Sharing the kinetic energy among the terms of the Cornell potential for bottom–charm mesons

In the continuum in three dimensions, H = −0.4∇² + V(r), in GeV and GeV⁻¹, for a reduced mass of 1.25, with V(r) = −0.25/r + 0.2r. Bound the lowest level E for ℓ = 0, ℓ = 1 and ℓ = 3 by splitting H into two one-term problems. Errors, in brackets, are relative to the kinetic energy.

Bounds are rounded outwards (lower ones down, upper ones up), and the scaled levels ε are rounded down. Errors come from the printed numbers.

Give each term a share x of T = −0.4∇². The lowest level of a sum is at least the sum of the lowest levels, which by scaling are 0.15625ε/x for −0.25/r and 0.4·0.5^(2/3) x^(1/3) ε for 0.2r. Each ε is the level for coefficients of unit size. It depends on λ, where the centrifugal term is (λ² − ¼)/r². For −1/r, ε = −1/(1 + 2λ)². Validated node counts bound ε from below in the other cases. The best shares make ⟨T⟩ equal in the pieces' own ground states. Next, λ²/r² can have its own shares y, so that a piece's kinetic part is proportional to x(−d²/dr² − 1/(4r²)) + yλ²/r², and its own λ is λ√(y/x). The best y make the pieces agree on ⟨1/r²⟩ too. Moments are uncertified, as is a piece's slack, which is its energy in the true state minus its lowest level. Errors are measured from the middle of the true level's interval.

For ℓ = 0, λ = 0.5, and the true level has 0.407466 < E < 0.407467, ⟨T⟩ ≈ 0.269 and ⟨1/r²⟩ ≈ 1.10. With ε = −0.25 and 2.3381, equal shares give −0.0781 + 0.4676, or E ≥ 0.389 (6.9%), and ⟨T⟩ ≈ 0.156 and 0.312. Shares 0.38 and 0.62 give −0.10280 + 0.50238, or E ≥ 0.3995 (3.0%), with ⟨T⟩ ≈ 0.271 and 0.270, and ⟨1/r²⟩ ≈ 1.35 and 0.975. With both kinds of share:
term | x | y | own λ | ε | level | ⟨1/r²⟩ | share of slack
−0.25/r | 0.26 | 0.534 | 0.71656 | −0.168917 | −0.10151 | 1.12 | 73%
0.2r | 0.74 | 0.466 | 0.39678 | 2.22057 | 0.50611 | 1.12 | 27%
This sums to E ≥ 0.4046 (1.1%), so y removes 64% of the error. The radial function exp(−½(r/b)²) has ⟨H⟩ ≈ 0.6/b² − 0.282095/b + 0.225676b. At b = 1.51 that is 0.26315 − 0.18682 + 0.34077, so E ≤ 0.4171 (3.6%). The radial function exp(−½(r/b)^1.5) has ⟨H⟩ ≈ 0.3385295/b² − 0.223245/b + 0.300915b. At b = 1.12 that is 0.269874 − 0.199326 + 0.337025, so E ≤ 0.40758 (0.042%).

For ℓ = 1, λ = 1.5, and the true level has 0.7417322 < E < 0.7417323, ⟨T⟩ ≈ 0.320 and ⟨1/r²⟩ ≈ 0.230. With ε = −0.0625 and 3.36125, equal shares give −0.0195 + 0.6723, or E ≥ 0.652 (28%), and ⟨T⟩ ≈ 0.0391 and 0.448. Shares 0.174 and 0.826 give −0.05612 + 0.79470, or E ≥ 0.7385 (1.0%), with ⟨T⟩ ≈ 0.323 and 0.321, and ⟨1/r²⟩ ≈ 0.269 and 0.225. With both kinds of share:
term | x | y | own λ | ε | level | ⟨1/r²⟩
−0.25/r | 0.083 | 0.218 | 2.4310 | −0.0291016 | −0.054785 | 0.232
0.2r | 0.917 | 0.782 | 1.3852 | 3.25218 | 0.796167 | 0.231
This sums to E ≥ 0.74138 (0.11%), so y removes 89% of the error. The radial function r exp(−½(r/b)^1.6) has ⟨H⟩ ≈ 0.5844285/b² − 0.14761568/b + 0.39291814b. At b = 1.35 that is 0.3206741 − 0.1093449 + 0.5304395, so E ≤ 0.741769 (0.011%).

For ℓ = 3, λ = 3.5, and the true level has 1.20866517 < E < 1.20866518, ⟨T⟩ ≈ 0.446 and ⟨1/r²⟩ ≈ 0.0733. With ε = −0.015625 and 5.05092, equal shares give −0.0049 + 1.0102, or E ≥ 1.005 (46%), and ⟨T⟩ ≈ 0.00977 and 0.673. Shares 0.0739 and 0.9261 give −0.03304 + 1.24059, or E ≥ 1.2075 (0.26%), with ⟨T⟩ ≈ 0.447 and 0.447, and ⟨1/r²⟩ ≈ 0.0798 and 0.0729. With both kinds of share:
term | x | y | own λ | ε | level | ⟨1/r²⟩
−0.25/r | 0.029 | 0.0835 | 5.9390 | −0.00602984 | −0.0324884 | 0.0732
0.2r | 0.971 | 0.9165 | 3.4004 | 4.97389 | 1.2411071 | 0.0733
This sums to E ≥ 1.208618 (0.011%), so y removes 96% of the error. The radial function r³ exp(−½(r/b)^1.7) has ⟨H⟩ ≈ 1.1249369/b² − 0.10312312/b + 0.52110484b. At b = 1.59 that is 0.44497326 − 0.06485731 + 0.82855670, so E ≤ 1.2086727 (0.0017%).